Cutting an open chain of 8 sites into fragments: lower bounds in the Hubbard model

The eight sites have one orbital each, and the seven bonds are 1–2–…–8. The Hamiltonian is H = −t Σ hᵢⱼ + U Σ nᵢ↑nᵢ↓, where hᵢⱼ = Σσ (c†ᵢσ cⱼσ + h.c.) hops along a bond. Here t = 1 and U = 6, so energies are in units of t.

We bound E₀, the lowest energy of this finite lattice model with six electrons, using interacting pieces of at most four sites.

Bounds are rounded outwards (lower ones down, upper ones up). Gaps and percentages come from the printed numbers.

From above, the best determinant found, which breaks spin symmetry with |n↑ − n↓| up to 0.88, gives −3.965 and a Lanczos vector of spin 0 over 3136 determinants gives E₀ ≤ −5.301, with a hopping energy of −6.76. For a lower bound, put xᵢ = nᵢ − 1 and qᵢ = xᵢ²/2. Since Σxᵢ = −2, the on-site terms equal 6Σqᵢ − 6, and any multiple μ(Σxᵢ + 2) can be subtracted. If H is cut into pieces, E₀ is at least the sum of their lowest eigenvalues, each taken over all electron numbers N and spins S (Anderson's bound).

Start with the stars (a site and its neighbours). A piece that lies inside a larger one is dropped. Each term is shared equally among those of the six pieces that contain it. Here μ = −1.8, which leaves a constant of −2.4. Like pieces share a row.

piece | how many | N, S | energy ≥
−h₁₂ − 0.5h₂₃ + 6q₁ + 3q₂ + 2q₃ + 1.8x₁ + 0.9x₂ + 0.6x₃ | 2 | 3, 1/2 | −0.900
−0.5(h₂₃ + h₃₄) + 3q₂ + 2(q₃ + q₄) + 0.9x₂ + 0.6(x₃ + x₄) | 2 | 3, 1/2 | −0.574
−0.5(h₃₄ + h₄₅) + 2(q₃ + q₄ + q₅) + 0.6(x₃ + x₄ + x₅) | 2 | 3, 1/2 | −0.619

So E₀ ≥ −2.4 − 2×0.900 − 2×0.574 − 2×0.619 = −6.586. The pieces' ground states disagree: ⟨h₂₃⟩ is 0.58 in {1, 2, 3} but 0.85 in {2, 3, 4} (the symmetry-averaged trial state has 0.97), and ⟨q₃⟩ is 0.027 in {1, 2, 3} but 0.090 in {2, 3, 4} (the trial state has 0.185). Moving a little of a term to the piece where it contributes the higher energy raises the sum.

The next table tunes the shares, then adds a free-electron piece that spans the whole graph (its minimum is −Σ|one-electron levels|), and then lets overlapping pieces trade terms Sᵢ·Sⱼ, xᵢxⱼ and longer hops that cancel in the sum. Each entry has its own tuned μ.

pieces | how many | sites in each | equal | tuned | free piece | trades | gap/hopping energy | seconds
bonds | 7 | 2 | −7.001 | −6.859 | −6.779 | −6.779 | 22% | 0.3
stars | 6 | 3 | −6.334 | −6.048 | −6.048 | −5.912 | 9.0% | 0.4
connected sets of four | 5 | 4 | −5.977 | −5.599 | −5.599 | −5.574 | 4.0% | 0.9

For the connected sets of four, the three steps remove 56%, 0% and 4% of the equal shares' gap.

Here is a whole certificate on the connected sets of four, with the shares from the column “trades” rounded. Here μ = −2.35, which leaves a constant of −1.3. One piece is left with no terms. Copies are images under the symmetry (1↔8, 2↔7, 3↔6, 4↔5). A piece's slack is its mean in the symmetry-averaged trial state less its bound.

piece | copies | N, S | energy ≥ | slack
−h₁₂ − 0.75h₂₃ − 0.15h₂₄ − 0.35h₃₄ + 6q₁ + 5.8q₂ + 3.45q₃ + 0.15q₄ + 2.35x₁ + 2.05x₂ + 0.9x₃ − 0.2x₄ + 0.05x₂x₃ − 0.45x₂x₄ − 0.55x₃x₄ − 0.3S₂·S₃ − 0.15S₃·S₄ | 2 | 3, 1/2 | −0.962 | 0.030
−0.25h₂₃ + 0.15h₂₄ − 0.4h₃₄ + 0.05h₃₅ − 0.35h₄₅ + 0.2q₂ + 2q₃ + 2.85q₄ + 0.55q₅ + 0.3x₂ + 1.2x₃ + 1.4x₄ + 0.25x₅ − 0.05(x₂x₃ + x₃x₅) + 0.45x₂x₄ + 0.6x₃x₄ − 0.2x₄x₅ + 0.3S₂·S₃ + 0.25S₃·S₄ − 0.05S₃·S₅ + 0.05S₄·S₅ | 2 | 3, 1/2 | −0.962 | 0.068
−0.25(h₃₄ + h₅₆) − 0.05(h₃₅ + h₄₆) − 0.3h₄₅ + 0.55(q₃ + q₆) + 2.45(q₄ + q₅) + 0.25(x₃ + x₆) + 0.9(x₄ + x₅) − 0.05(x₃x₄ + x₅x₆) + 0.05(x₃x₅ + x₄x₆) + 0.4x₄x₅ − 0.1(S₃·S₄ + S₄·S₅ + S₅·S₆) + 0.05(S₃·S₅ + S₄·S₆) | 1 | 3, 1/2 | −0.432 | 0.083

So E₀ ≥ −1.3 − 2×0.962 − 2×0.962 − 0.432 = −5.580. The slacks of all copies add up to 0.279, which is this certificate's gap, and 49% of that lies in the piece on {2, 3, 4, 5} and its image. The best entry in the table of all the cuts gives −5.574 ≤ E₀ ≤ −5.301.